(s + d)⊗h pseudo-Jahn–Teller model with a state-dependent frequency and anharmonicity: bounds on ⟨σz⟩

A level |s⟩ (σz = −1) and five degenerate levels |i⟩ (σz = +1) are mixed by five degenerate vibrations aᵢ. Their number of quanta, N = Σaᵢ†aᵢ, has no cut-off, and in units of one quantum
H = N + 0.1σz − 0.25σzN + 0.25N(N − 1) + 0.2Σᵢ(|s⟩⟨i| + |i⟩⟨s|)(aᵢ + aᵢ†).
Enclose ⟨σz⟩ in the lowest of the states that H connects to |s⟩ with no quanta.

Bounds are rounded outwards (lower ones down, upper ones up), and pivots are rounded down. Widths come from the printed numbers.

Rotations and reflections leave one state for each N: (Σaᵢ†²)ʲ on the starting state for N = 2j, and Σaᵢ†|i⟩⟨s| on that for N = 2j+1. Raising an |s⟩ state gives Σaᵢaᵢ† = N + 5 as the squared norm, and lowering it gives N. In this chain d(n) = ⟨n|H|n⟩ and β(n) = ⟨n−1|H|n⟩², counting sites from 0.
d(2j) = 2j − 0.1 + 0.25(2j) + 0.25(2j)(2j−1) = j² + 2j − 0.1, β(2j) = 0.04(2j).
d(2j+1) = (2j+1) + 0.1 − 0.25(2j+1) + 0.25(2j+1)(2j) = j² + 2j + 0.85, β(2j+1) = 0.04(2j+5).
Thus d = −0.1, 0.85, 2.9, 3.85, 7.9, 8.85, 14.9, 15.85, … and β = 0, 0.2, 0.08, 0.28, 0.16, 0.36, 0.24, 0.44, ….

The lowest state is a trial state for H + εσz, whose lowest level therefore obeys E(ε) ≤ E(0) + ε⟨σz⟩. So E(0) is needed from above, and E(±ε) from below. The state ψ = (50, −20, 2) has Σψ² = 2904 and Σdψ² = −250 + 340 + 11.6 = 101.6, and the links subtract 2(1000√0.2 + 40√0.08) ≥ 917.05, so ⟨H⟩ ≤ (101.6 − 917.05)/2904 ≤ −0.2808. Its own value of σz, (−2500 + 400 − 4)/2904 ≈ −0.725, is no bound.

For ε = 0.05, d(2j) = j² + 2j − 0.15 and d(2j+1) = j² + 2j + 0.9. For any weight q > 0, a link can lower the energy by at most qψ(n)² + (β/q)ψ(n−1)², by a completed square. So H ≥ diag R, with R(n) = d(n) − q(n) − β(n+1)/q(n+1) and q(0) = 0. The weights q(2j) = 1.25(2j) and q(2j+1) = 0.5(2j+5) give
R(2j) = j² + 2j − 0.15 − 1.25(2j) − 0.08 = j² − 0.5j − 0.23,
R(2j+1) = j² + 2j + 0.9 − 0.5(2j+5) − 0.032 = j² + j − 1.632.
Beyond site 3, R(n) ≥ R(4) = 2.77 ≥ x = −0.3179, so there the pivots of H − x, eliminated inwards by p(n) = d(n) − x − β(n+1)/p(n+1), are at least q(n). From q(4) = 5, rounding down:
p(3): 4.2179 − 0.16/5 → 4.1859
p(2): 3.1679 − 0.28/4.1859 → 3.101
p(1): 1.2179 − 0.08/3.101 → 1.1921
p(0): 0.1679 − 0.2/1.1921 → 0.0001
All are positive, so E(0.05) ≥ −0.3179.

For ε = −0.05, d(2j) = j² + 2j − 0.05 and d(2j+1) = j² + 2j + 0.8. The same q gives R(2j) = j² − 0.5j − 0.13 and R(2j+1) = j² + j − 1.732. Beyond site 3, R(n) ≥ R(4) = 2.87 ≥ x = −0.2461, and from q(4) = 5:
p(3): 4.0461 − 0.16/5 → 4.0141
p(2): 3.1961 − 0.28/4.0141 → 3.1263
p(1): 1.0461 − 0.08/3.1263 → 1.0205
p(0): 0.1961 − 0.2/1.0205 → 0.0001
So E(−0.05) ≥ −0.2461.

Hence ⟨σz⟩ ≥ (−0.3179 + 0.2808)/0.05 = −0.742 and ⟨σz⟩ ≤ (−0.2808 + 0.2461)/0.05 = −0.694. With more digits in the energies:
last site kept | ε | lower | upper | width/range of σz
1 | ±0.1 | −0.80 | −0.62 | 0.090
1 | ±0.01 | −1.17 | −0.26 | 0.46
1 | ±0.001 | −5.17 | 3.73 | 4.5
3 | ±0.1 | −0.753 | −0.676 | 0.039
3 | ±0.01 | −0.7227 | −0.7150 | 0.0039
3 | ±0.001 | −0.7200 | −0.7179 | 0.0011
5 | ±0.1 | −0.753 | −0.676 | 0.039
5 | ±0.01 | −0.7227 | −0.7151 | 0.0038
5 | ±0.001 | −0.71930 | −0.71854 | 3.8e-4

The curvature −E″(0) ≈ 0.75 adds about 0.75|ε| to the width at small ε, while errors in the energies are divided by |ε|. From the row with last site 5 and ε = ±0.001, −0.71930 ≤ ⟨σz⟩ ≤ −0.71854.